Local energies for the spin-1/2 XXZ model on a graph of six sites and ten bonds

The bonds ⟨ij⟩ are 1–2, 1–3, 2–3, 2–4, 3–4, 3–5, 3–6, 4–5, 4–6, 5–6. H = Σ J [Δ SᵢᶻSⱼᶻ − SᵢˣSⱼˣ − SᵢʸSⱼʸ], in the sector whose total Sᶻ is N below its maximum. Enclose the lowest eigenvalue E₀ for
  (a) N = 3; J = 4; Δ = 1/2
  (b) N = 3; J = 4; Δ = 1

Bounds are rounded outwards (lower ones down, upper ones up). Percentages come from the rounded numbers as printed.

(a) No off-diagonal element is positive, so by Perron–Frobenius some ground state is nonnegative and has every symmetry. Up to the site permutation (5 6), and flipping all spins, the amplitudes (with their weights) are ψ₁ on ↓↓↓↑↑↑ (2), ψ₂ on ↓↓↑↓↑↑ (2), ψ₃ on ↓↓↑↑↓↑ (4), ψ₄ on ↓↑↓↓↑↑ (2), ψ₅ on ↓↑↓↑↓↑ (4), ψ₆ on ↓↑↑↓↓↑ (4), ψ₇ on ↓↑↑↑↓↓ (2). The weight w counts the configurations that share an amplitude. H is symmetric for the squared norm Σ wψ², and ⟨H⟩ = Σ wψ(Hψ)/Σ wψ². On the amplitudes, H acts as
  (Hψ)₁ = ψ₁ − 2ψ₂ − 4ψ₃ − 2ψ₄
  (Hψ)₂ = −2ψ₁ − 4ψ₃ − 2ψ₄ − 2ψ₇
  (Hψ)₃ = −2ψ₁ − 2ψ₂ − 3ψ₃ − 2ψ₅ − 4ψ₆
  (Hψ)₄ = −2ψ₁ − 2ψ₂ − 2ψ₄ − 4ψ₅ − 4ψ₆ − 2ψ₇
  (Hψ)₅ = −2ψ₃ − 2ψ₄ − 3ψ₅ − 4ψ₆ − 2ψ₇
  (Hψ)₆ = −4ψ₃ − 2ψ₄ − 4ψ₅ − 4ψ₆ − 2ψ₇
  (Hψ)₇ = −2ψ₂ − 2ψ₄ − 4ψ₅ − 4ψ₆ − ψ₇
The row sums are −7, −10, −13, −16, −13, −16, −13, so E₀ ≥ −16 (Gershgorin).

For any positive ψ, the lowest level is a weighted average of the entry-by-entry ratios Hψ/ψ, as the overlap of ψ with that nonnegative ground state shows. So the least ratio is a lower bound (Barta), while ⟨H⟩ is an upper bound. ψ = (3, 4, 5, 6, 5, 6, 5) gives Hψ = (−37, −48, −63, −80, −71, −86, −69), with ratios of about −12.33, −12, −12.6, −13.33, −14.2, −14.33, −13.8. The least gives E₀ ≥ −43/3 ≥ −14.3334, and ⟨H⟩ = (−222 − 384 − 1260 − 960 − 1420 − 2064 − 690)/(18 + 32 + 100 + 72 + 100 + 144 + 50) = −1750/129 ≤ −13.5658.

ψ = (8, 10, 13, 17, 15, 18, 15) gives Hψ = (−98, −132, −177, −232, −207, −248, −201), with ratios of about −12.25, −13.2, −13.62, −13.65, −13.8, −13.78, −13.4. The least gives E₀ ≥ −69/5 = −13.8, and ⟨H⟩ = (−1568 − 2640 − 9204 − 7888 − 12420 − 17856 − 6030)/(128 + 200 + 676 + 578 + 900 + 1296 + 450) ≤ −13.6248.

ψ = (21, 28, 38, 50, 45, 54, 44) gives Hψ = (−287, −382, −518, −682, −615, −736, −596), with ratios of about −13.67, −13.64, −13.63, −13.64, −13.67, −13.63, −13.55. The least gives E₀ ≥ −41/3 ≥ −13.6667, and ⟨H⟩ = (−12054 − 21392 − 78736 − 68200 − 110700 − 158976 − 52448)/(882 + 1568 + 5776 + 5000 + 8100 + 11664 + 3872) ≤ −13.6320.

Hence −13.6667 ≤ E₀ ≤ −13.6320, a gap of 0.30% of the trial energy's depth below the best unsymmetrized configuration (at −2). Numerically (uncertified) E₀ ≈ −13.6322, so the lower bound has over 99% of the slack.

(b) Now
  (Hψ)₁ = 2ψ₁ − 2ψ₂ − 4ψ₃ − 2ψ₄
  (Hψ)₂ = −2ψ₁ − 4ψ₃ − 2ψ₄ − 2ψ₇
  (Hψ)₃ = −2ψ₁ − 2ψ₂ − 4ψ₃ − 2ψ₅ − 4ψ₆
  (Hψ)₄ = −2ψ₁ − 2ψ₂ − 4ψ₄ − 4ψ₅ − 4ψ₆ − 2ψ₇
  (Hψ)₅ = −2ψ₃ − 2ψ₄ − 4ψ₅ − 4ψ₆ − 2ψ₇
  (Hψ)₆ = −4ψ₃ − 2ψ₄ − 4ψ₅ − 6ψ₆ − 2ψ₇
  (Hψ)₇ = −2ψ₂ − 2ψ₄ − 4ψ₅ − 4ψ₆ − 2ψ₇
The row sums are −6, −10, −14, −18, −14, −18, −14, so E₀ ≥ −18.

ψ = (2, 3, 4, 6, 5, 6, 5) gives Hψ = (−30, −42, −60, −88, −74, −94, −72), with ratios of about −15, −14, −15, −14.67, −14.8, −15.67, −14.4. The least gives E₀ ≥ −47/3 ≥ −15.6667, and ⟨H⟩ = (−120 − 252 − 960 − 1056 − 1480 − 2256 − 720)/(8 + 18 + 64 + 72 + 100 + 144 + 50) = −1711/114 ≤ −15.0087.

ψ = (6, 8, 12, 17, 14, 18, 14) gives Hψ = (−86, −122, −176, −252, −214, −274, −206), with ratios of about −14.33, −15.25, −14.67, −14.82, −15.29, −15.22, −14.71. The least gives E₀ ≥ −107/7 ≥ −15.2858, and ⟨H⟩ = (−1032 − 1952 − 8448 − 8568 − 11984 − 19728 − 5768)/(72 + 128 + 576 + 578 + 784 + 1296 + 392) ≤ −15.0235.

ψ = (23, 32, 47, 67, 57, 73, 55) gives Hψ = (−340, −478, −704, −1008, −858, −1098, −828), with ratios of about −14.78, −14.94, −14.98, −15.04, −15.05, −15.04, −15.05. The least gives E₀ ≥ −828/55 ≥ −15.0546, and ⟨H⟩ = (−15640 − 30592 − 132352 − 135072 − 195624 − 320616 − 91080)/(1058 + 2048 + 8836 + 8978 + 12996 + 21316 + 6050) ≤ −15.0284.

Hence −15.0546 ≤ E₀ ≤ −15.0284, a gap of 0.24% of the trial energy's depth below the best unsymmetrized configuration (at −4). Numerically E₀ ≈ −15.0287, so the lower bound has 99% of the slack.